Is Seidl's plan optimal for four electrons with a softened Coulomb repulsion?

On a continuous line, the unit cells from x = 0 to 13 have constant densities ρ = A 0.05, B 0.1, C 0.2, D 0.3, E 0.6, F 0.4, G 0.3, H 0.3, J 0.4, K 0.55, L 0.35, M 0.25, P 0.2. Pairs at distance d repel with w = 1/√(d² + 4). V is the least mean repulsion of any plan, a joint distribution of the 4 positions with density ρ.

Bounds on V are rounded outwards (lower ones down, upper ones up), and percentages come from the printed numbers. Numbers after “at least” are rounded down, and those after “within” up, as is the constant κ.

With ∫xρ = 28.5 and ∫x²ρ ≈ 240.7333, the mean d² of a pair is at most (2/3)(240.7333 − 812.25/4) ≈ 25.114, which would need a fixed centre of mass. As w is falling and convex in d², V ≥ 1.111.

The running totals of ρ are 0.05, 0.15, 0.35, 0.65, 1.25, 1.65, 1.95, 2.25, 2.65, 3.2, 3.55, 3.8, 4. Seidl's plan puts particles where they reach t, t + 1, t + 2 and t + 3, for t uniform in (0, 1), moving linearly through
t | positions | repulsion, at the unrounded positions
0 | 0, 4.58, 7.17, 9.64 | 1.241
0.05 | 1, 4.67, 7.33, 9.73 | 1.306
0.15 | 2, 4.83, 7.67, 9.91 | 1.382
0.2 | 2.25, 4.92, 7.83, 10 | 1.399
0.25 | 2.5, 5, 8, 10.14 | 1.410
0.35 | 3, 5.25, 8.25, 10.43 | 1.436
0.55 | 3.67, 5.75, 8.75, 11 | 1.448
0.65 | 4, 6, 9, 11.4 | 1.441
0.8 | 4.25, 6.5, 9.27, 12 | 1.401
0.95 | 4.5, 7, 9.55, 12.75 | 1.352
1 | 4.58, 7.17, 9.64, 13 | 1.338
Integrating over t gives V ≤ 1.39933. The plan would be optimal if w were convex in d, but w is concave below d ≈ 1.41. The tangent at d = 2.55 stays under w down to 0, and using it on that stretch makes w convex and gives V ≥ 1.39735. The two differ because neighbours come within 2.00.

A plan on cell centres becomes a continuous one, with the same distances, when all particles slide together across their cells. This one gives V ≤ 1.419:
probability | cells | d | repulsion, rounded
0.05 | AEHK | 4, 7, 9, 3, 5, 2 | 0.224 + 0.137 + 0.108 + 0.277 + 0.186 + 0.354 = 1.286
0.1 | BEHK | 3, 6, 8, 3, 5, 2 | 0.277 + 0.158 + 0.121 + 0.277 + 0.186 + 0.354 = 1.373
0.05 | CEHK | 2, 5, 7, 3, 5, 2 | 0.354 + 0.186 + 0.137 + 0.277 + 0.186 + 0.354 = 1.494
0.05 | CEHL | 2, 5, 8, 3, 6, 3 | 0.354 + 0.186 + 0.121 + 0.277 + 0.158 + 0.277 = 1.373
0.1 | CFJL | 3, 6, 8, 3, 5, 2 | 0.277 + 0.158 + 0.121 + 0.277 + 0.186 + 0.354 = 1.373
0.2 | DFJL | 2, 5, 7, 3, 5, 2 | 0.354 + 0.186 + 0.137 + 0.277 + 0.186 + 0.354 = 1.494
0.1 | DFJM | 2, 5, 8, 3, 6, 3 | 0.354 + 0.186 + 0.121 + 0.277 + 0.158 + 0.277 = 1.373
0.15 | EGKM | 2, 5, 7, 3, 5, 2 | 0.354 + 0.186 + 0.137 + 0.277 + 0.186 + 0.354 = 1.494
0.15 | EGKP | 2, 5, 8, 3, 6, 3 | 0.354 + 0.186 + 0.121 + 0.277 + 0.158 + 0.277 = 1.373
0.05 | EHKP | 3, 5, 8, 2, 5, 3 | 0.277 + 0.186 + 0.121 + 0.354 + 0.186 + 0.277 = 1.401

For a lower bound, take any plan and round each coordinate up or down at random, independently and without bias, to a mesh of spacing h. That adds a variance of h²/6 on average, so if w″ ≤ κ the repulsion rises by at most κh²/6 for each pair, or κh² in all. Here w″ peaks at d² = 6, and κ = 0.0253 suffices. Whatever the plan, each cell's weight goes equally to its ends, giving node occupations m. So for any potential u on the nodes, the rounded plan costs at least the mesh bound, Σmu + min(repulsion − Σu), minimized over all their configurations. For h = 1, with an optimal u rounded:
x = 0, 1, 2, 3, 4, 5, 6, 7, 8, 9, 10, 11, 12, 13: m = 0.025, 0.075, 0.15, 0.25, 0.45, 0.5, 0.35, 0.3, 0.35, 0.475, 0.45, 0.3, 0.225, 0.1; u = 0, 0.069, 0.163, 0.283, 0.403, 0.52, 0.547, 0.575, 0.547, 0.52, 0.47, 0.35, 0.23, 0.136
Rounded down, Σmu is 1.7259 and the minimum is −0.3277, with particles at 5, 7, 10 and 13.

Finer meshes, with upper bounds from sliding plans across cells of side h (the best of which stands for V in gap/V), give
h | nodes | mesh bound | κh², rounded up | V ≥ | V ≤ | gap/V | time
1 | 14 | 1.398 | 0.026 | 1.372 | 1.419 | 3.4% | 0.02 s
1/2 | 27 | 1.4001 | 0.0064 | 1.3937 | 1.4038 | 0.72% | 0.04 s
1/4 | 53 | 1.39925 | 0.00159 | 1.39766 | 1.40055 | 0.21% | 0.2 s
1/8 | 105 | 1.39937 | 0.00040 | 1.39897 | 1.39959 | 0.044% | 3 s

The best of these bounds are 1.39897 ≤ V ≤ 1.39933, so Seidl's plan is within 0.026%, but not proved optimal. Changing the range in w = 1/√(d² + s), and taking the better of the mesh h = 1/8 and the bounds from Seidl's plan:
s | V ≥ | V ≤ | Seidl's plan | which is
0.25 | 1.6635 | 1.6636 | 1.6636 | optimal, as the tangent at d = 0.64 leaves w unchanged at all its distances
1 | 1.5949 | 1.5950 | 1.5950 | optimal, as the tangent at d = 1.28 leaves w unchanged at all its distances
9 | 1.2043038 | 1.2045843 | 1.2057299 | too high by at least 0.095%
36 | 0.80408 | 0.80415 | 0.80979 | too high by at least 0.70%